Symmetry sectors of the spin-1/2 XXZ model on a strip of three triangles

The bonds ⟨ij⟩ are 1–2, 1–3, 2–3, 2–4, 3–4, 3–5, 4–5. H = Σ J [SᵢˣSⱼˣ + SᵢʸSⱼʸ + Δ SᵢᶻSⱼᶻ], in the sector whose total Sᶻ is N below its maximum. Enclose the lowest eigenvalue E₀, and find its symmetry, for
  (a) N = 2; J = 4 on 1–3, 3–5, 16 on 2–3, 3–4 and 8 elsewhere; Δ = 1
  (b) N = 2; J = 8 on 1–2, 4–5, 16 on 2–3, 3–4 and 4 elsewhere; Δ = 1
  (c) N = 2; J = 8 on 2–3, 3–4 and 4 elsewhere; Δ = 1/2

Bounds are rounded outwards (lower ones down, upper ones up), and the distance from E₀ to the levels of any other sector is rounded down.

(a) Split the 10 states by their sign under the site swap (1 5)(2 4). In a sector, the amplitudes of a few configurations fix the rest, and each row below gives Hψ at one of them.

Sector (+), on ↓↓↑↑↑, ↓↑↓↑↑, ↓↑↑↓↑, ↓↑↑↑↓, ↑↓↓↑↑, ↑↓↑↓↑: [[2, 8, 4, 0, 2, 0], [8, −6, 8, 2, 4, 0], [4, 8, −6, 4, 2, 4], [0, 4, 8, 4, 0, 0], [2, 4, 2, 0, 0, 8], [0, 0, 8, 0, 16, −8]]. Its characteristic polynomial is x⁶ + 14x⁵ − 348x⁴ − 4056x³ + 23328x² + 165888x − 663552 = (x − 16)(x − 6)(x + 12)(x³ + 24x² + 60x − 576). At x = −19.37 − u, x³ + 24x² + 60x − 576 is −(u³ + 34.11u² + 255.8307u + 1.03…), which has no zero for u ≥ 0, and at x = −19.36 it has the other sign, about 1.52. The factor x + 12 vanishes at −12, x − 6 vanishes at 6 and x − 16 vanishes at 16. So the lowest root lies between −19.37 and −19.36.

Sector (−), on ↓↓↑↑↑, ↓↑↓↑↑, ↓↑↑↓↑, ↑↓↓↑↑: [[2, 8, 4, 2], [8, −6, 8, 4], [4, 8, −6, −2], [2, 4, −2, −8]]. Its polynomial is x⁴ + 18x³ − 76x² − 2088x − 6944 = (x² − 6x − 56)(x² + 24x + 124). The factor x² + 24x + 124 first vanishes at −12 − 2√5 ≈ −16.47 and x² − 6x − 56 first vanishes at 3 − √65 ≈ −5.06. The lowest root is −12 − 2√5 ≈ −16.4721.

So −19.37 ≤ E₀ ≤ −19.36, in sector (+). Every level of the other sector is at least 2.88 higher.

(b) Split the 10 states by their sign under the site swap (1 5)(2 4).

Sector (+), on ↓↓↑↑↑, ↓↑↓↑↑, ↓↑↑↓↑, ↓↑↑↑↓, ↑↓↓↑↑, ↑↓↑↓↑: [[3, 8, 2, 0, 2, 0], [8, −7, 8, 2, 4, 0], [2, 8, −5, 4, 2, 4], [0, 4, 8, 3, 0, 0], [2, 4, 2, 0, −1, 8], [0, 0, 8, 0, 16, −9]]. Its polynomial is x⁶ + 16x⁵ − 315x⁴ − 4064x³ + 20659x² + 135120x − 552825 = (x − 15)(x − 5)(x + 7)(x + 13)(x² + 16x − 81). The lowest root is −8 − √145 ≈ −20.0416.

Sector (−), on ↓↓↑↑↑, ↓↑↓↑↑, ↓↑↑↓↑, ↑↓↓↑↑: [[3, 8, 2, 2], [8, −7, 8, 4], [2, 8, −5, −2], [2, 4, −2, −5]]. Its polynomial is x⁴ + 14x³ − 112x² − 1262x − 2225 = (x² − 8x − 25)(x² + 22x + 89). The factor x² + 22x + 89 first vanishes at −11 − 4√2 ≈ −16.66 and x² − 8x − 25 first vanishes at 4 − √41 ≈ −2.40. The lowest root is −11 − 4√2 ≈ −16.6569.

So E₀ = −8 − √145 ≈ −20.0416, in sector (+). Every level of the other sector is at least 3.38 higher.

(c) Split the 10 states by their sign under the site swap (1 5)(2 4).

Sector (+), on ↓↓↑↑↑, ↓↑↓↑↑, ↓↑↑↓↑, ↓↑↑↑↓, ↑↓↓↑↑, ↑↓↑↓↑: [[1/2, 4, 2, 0, 2, 0], [4, −3/2, 4, 2, 2, 0], [2, 4, −3/2, 2, 2, 2], [0, 4, 4, 1/2, 0, 0], [2, 2, 2, 0, 1/2, 4], [0, 0, 4, 0, 8, −3/2]]. Its polynomial is x⁶ + 3x⁵ − (413/4)x⁴ − (887/2)x³ + (21495/16)x² + (81915/16)x − 279675/64 = (x + 11/2)(x + 15/2)(x⁴ − 10x³ − (29/2)x² + (315/2)x − 1695/16). At x = −5 − u, x⁴ − 10x³ − (29/2)x² + (315/2)x − 1695/16 is u⁴ + 30u³ + 285.5u² + 947.5u + 619.0625. The factor x + 15/2 vanishes at −15/2 = −7.5 and x + 11/2 vanishes at −11/2 = −5.5. The lowest root is −15/2 = −7.5.

Sector (−), on ↓↓↑↑↑, ↓↑↓↑↑, ↓↑↑↓↑, ↑↓↓↑↑: [[1/2, 4, 2, 2], [4, −3/2, 4, 2], [2, 4, −3/2, −2], [2, 2, −2, −7/2]]. Its polynomial is x⁴ + 6x³ − (77/2)x² − (429/2)x − 1215/16 = (x + 15/2)(x³ − (3/2)x² − (109/4)x − 81/8). At x = −5 − u, x³ − (3/2)x² − (109/4)x − 81/8 is −(u³ + 16.5u² + 62.75u + 36.375). The lowest root is −15/2 = −7.5.

So E₀ = −15/2 = −7.5, in sectors (+) and (−).